Forces and potentials from energy bounds for ¹Σ⁺, ³Σ⁺ and ³Π in CBe⁸⁺ at R = 0.4 bohr

Two electrons move in the continuum around fixed nuclei: C and Be are a distance R apart, where R = 0.4. In atomic units Ĥ = h₁ + h₂ + 1/r₁₂, with h = −∇²/2 − 6/r_C − 4/r_Be. Energies omit the nuclear repulsion, 24/0.4 = 60. The point group is C∞v, of whose rotations about the z axis only multiples of 45° are used to sort the states. In each of the sectors ¹Σ⁺ (totally symmetric), ³Σ⁺ and ³Π (transforming like x), the levels are E₀ ≤ E₁ ≤ …, with each multiplet counted once. What does an enclosure of E₀ prove about the exact state?

Bounds are rounded outwards (lower ones and ρ down, upper ones up), and the factor 2λ + 2c − s is rounded up. Relative widths come from the printed numbers.

Certified lower bounds on the levels of h include −28.875 (1σ), −16.134 (2σ), −10.791 (1π), −9.217 (3σ), −6.295 (4σ), −5.661 (2π) and −5.044 (3π). Their sums bound the levels of Ĥ, as the repulsion is positive. Bazley's projection, 1/r₁₂ ≥ (Q r₁₂ Q)⁻¹ with Q spanned by the pairs of 21 orbitals, restores part of it:

sector | some low configurations without repulsion | Bazley's E₀ ≥ | Bazley's E₁ ≥
¹Σ⁺ | (1σ)² −57.750, 1σ 2σ −45.009, 1σ 3σ −38.092 | −54.482 | −42.246
³Σ⁺ | 1σ 2σ −45.009, 1σ 3σ −38.092, 1σ 4σ −35.170 | −43.073 | −36.769
³Π | 1σ 1π −39.666, 1σ 2π −34.536, 1σ 3π −33.919 | −38.010 | −33.507

A normalized ψ of K correlated Gaussians has λ = ⟨Ĥ⟩ and r = (Ĥ − λ)ψ. Even with half its kinetic energy, h is certified to stay above −48. So with T the electrons' kinetic energy and any s > 0, Ĥ + c ≥ (T + s)/2 for c = 96 + s/2. Given ρ ≤ E₁ and μ ≥ ⟨r|(Ĥ + c)⁻¹|r⟩, the weighted Temple inequality bounds λ − E₀ by ε = μ(ρ + c)/(ρ − λ). Where Bazley's bound on E₀ is closer, ε is the distance to that. The part χ of ψ orthogonal to the exact state lies above ρ and has ⟨χ|Ĥ − E₀|χ⟩ ≤ ε, so ‖χ‖² ≤ b = ε/(ρ − λ) and ⟨χ|T|χ⟩ ≤ τ = 2ε + (2λ + 2c − s)b. By hydrogen's inequality ⟨χ|1/r|χ⟩ ≤ ‖χ‖‖∇χ‖, its 1/r₁₂ is at most √(bτ), and its Σ1/r over both electrons twice that. For an operator A ≥ 0, √⟨A⟩ obeys the triangle inequality, so the exact mean lies between the two values (√⟨ψ|A|ψ⟩ ± √⟨χ|A|χ⟩)², once the larger is divided by 1 − b. Each step is rounded outwards, with μ covering the rounding of λ, and each ± has one more unit in its last digit for the rounding of the root before it.

¹Σ⁺ has ρ = −42.25, s = 20 and c = 106. Some smaller bases give:

K | λ | μ | ε | b | τ | √(T in ψ) ± √τ | exact T
32 | −54.1955 | 0.00698 | 0.0373 | 0.00313 | 0.337 | 5.782 ± 0.582 | [27, 41]
64 | −54.19799 | 0.000614 | 0.00328 | 0.000275 | 0.0296 | 5.783 ± 0.174 | [31.4, 35.5]
128 | −54.198203 | 3.59×10⁻⁵ | 0.000192 | 1.61×10⁻⁵ | 0.00174 | 5.7825 ± 0.0419 | [32.95, 33.93]

At K = 256 (22 s), λ = −54.1982146 and μ = 5.27×10⁻⁶. Rounding up, ε = 0.0000282, b = 0.0000282/11.9482146 = 2.37×10⁻⁶, τ = 2·0.0000282 + 83.61·2.37×10⁻⁶ = 0.000255 and √(bτ) = 2.46×10⁻⁵.

A | mean in ψ | its root ± √(bound in χ) | exact mean | relative width
T | 33.43774 | 5.7825 ± 0.0161 | [33.25, 33.63] | 1.1%
1/r₁₂ | 3.419305 | 1.84914 ± 0.00497 | [3.400, 3.438] | 1.1%
Σ1/r_C | 10.862448 | 3.29582 ± 0.00703 | [10.816, 10.909] | 0.86%
Σ1/r_Be | 6.470145 | 2.54365 ± 0.00703 | [6.434, 6.506] | 1.1%

³Σ⁺ has ρ = −36.77, s = 20 and c = 106. Some smaller bases give:

K | λ | μ | ε | b | τ | √(T in ψ) ± √τ | exact T
32 | −43.023 | 0.0149 | 0.050 | 0.00800 | 0.948 | 5.920 ± 0.975 | [24, 48]
64 | −43.0289 | 0.00135 | 0.0150 | 0.00240 | 0.285 | 5.919 ± 0.535 | [28, 42]
128 | −43.02945 | 0.000104 | 0.00116 | 0.000186 | 0.0221 | 5.919 ± 0.150 | [33.2, 36.9]

At K = 256 (18 s), λ = −43.029490 and μ = 1.56×10⁻⁵. Rounding up, ε = 0.000173, b = 0.000173/6.259490 = 2.77×10⁻⁵, τ = 2·0.000173 + 105.95·2.77×10⁻⁵ = 0.00329 and √(bτ) = 0.000302.

A | mean in ψ | its root ± √(bound in χ) | exact mean | relative width
T | 35.03734 | 5.9192 ± 0.0575 | [34.3, 35.8] | 4.3%
1/r₁₂ | 1.94708 | 1.3954 ± 0.0175 | [1.898, 1.997] | 5.1%
Σ1/r_C | 8.60054 | 2.9327 ± 0.0247 | [8.45, 8.75] | 3.5%
Σ1/r_Be | 7.10267 | 2.6651 ± 0.0247 | [6.97, 7.24] | 3.8%

³Π has ρ = −33.51, s = 20 and c = 106 (its Gaussians also reach ³Φ, which Bazley's bound puts above −32.975). Some smaller bases give:

K | λ | μ | ε | b | τ | √(T in ψ) ± √τ | exact T
32 | −37.9640 | 0.00539 | 0.0460 | 0.0104 | 1.30 | 5.04 ± 1.16 | [15, 39]
64 | −37.9660 | 0.000900 | 0.0147 | 0.00330 | 0.413 | 5.039 ± 0.644 | [19, 33]
128 | −37.96633 | 0.000156 | 0.00254 | 0.000570 | 0.0713 | 5.039 ± 0.269 | [22.7, 28.2]

At K = 256 (31 s), λ = −37.966375 and μ = 5.27×10⁻⁵. Rounding up, ε = 0.000858, b = 0.000858/4.456375 = 0.000193, τ = 2·0.000858 + 116.07·0.000193 = 0.0242 and √(bτ) = 0.00217.

A | mean in ψ | its root ± √(bound in χ) | exact mean | relative width
T | 25.3959 | 5.039 ± 0.157 | [23.8, 27.1] | 13%
1/r₁₂ | 1.65179 | 1.2852 ± 0.0467 | [1.53, 1.78] | 15%
Σ1/r_C | 7.52416 | 2.7430 ± 0.0660 | [7.16, 7.90] | 9.8%
Σ1/r_Be | 4.96727 | 2.2287 ± 0.0660 | [4.67, 5.27] | 12%

The total energy E is E₀ ∈ [λ − ε, λ] plus the centres' own 60. The virial theorem gives the force on a uniform stretch, −R dE/dR = E + ⟨T⟩:

state | E | E + ⟨T⟩ | dE/dR | the frame tends to
¹Σ⁺ | [5.8017, 5.8018] | [39.0517, 39.4318] | [−98.58, −97.62] | expand
³Σ⁺ | [16.9703, 16.9706] | [51.2703, 52.7706] | [−132.0, −128.1] | expand
³Π | [22.0327, 22.0337] | [45.8327, 49.1337] | [−122.9, −114.5] | expand

The exact means are ordered as follows.
T: ³Π < ¹Σ⁺ < ³Σ⁺
1/r₁₂: ³Π < ³Σ⁺ < ¹Σ⁺
Σ1/r_C: ³Π < ³Σ⁺ < ¹Σ⁺
Σ1/r_Be: ³Π < ¹Σ⁺ < ³Σ⁺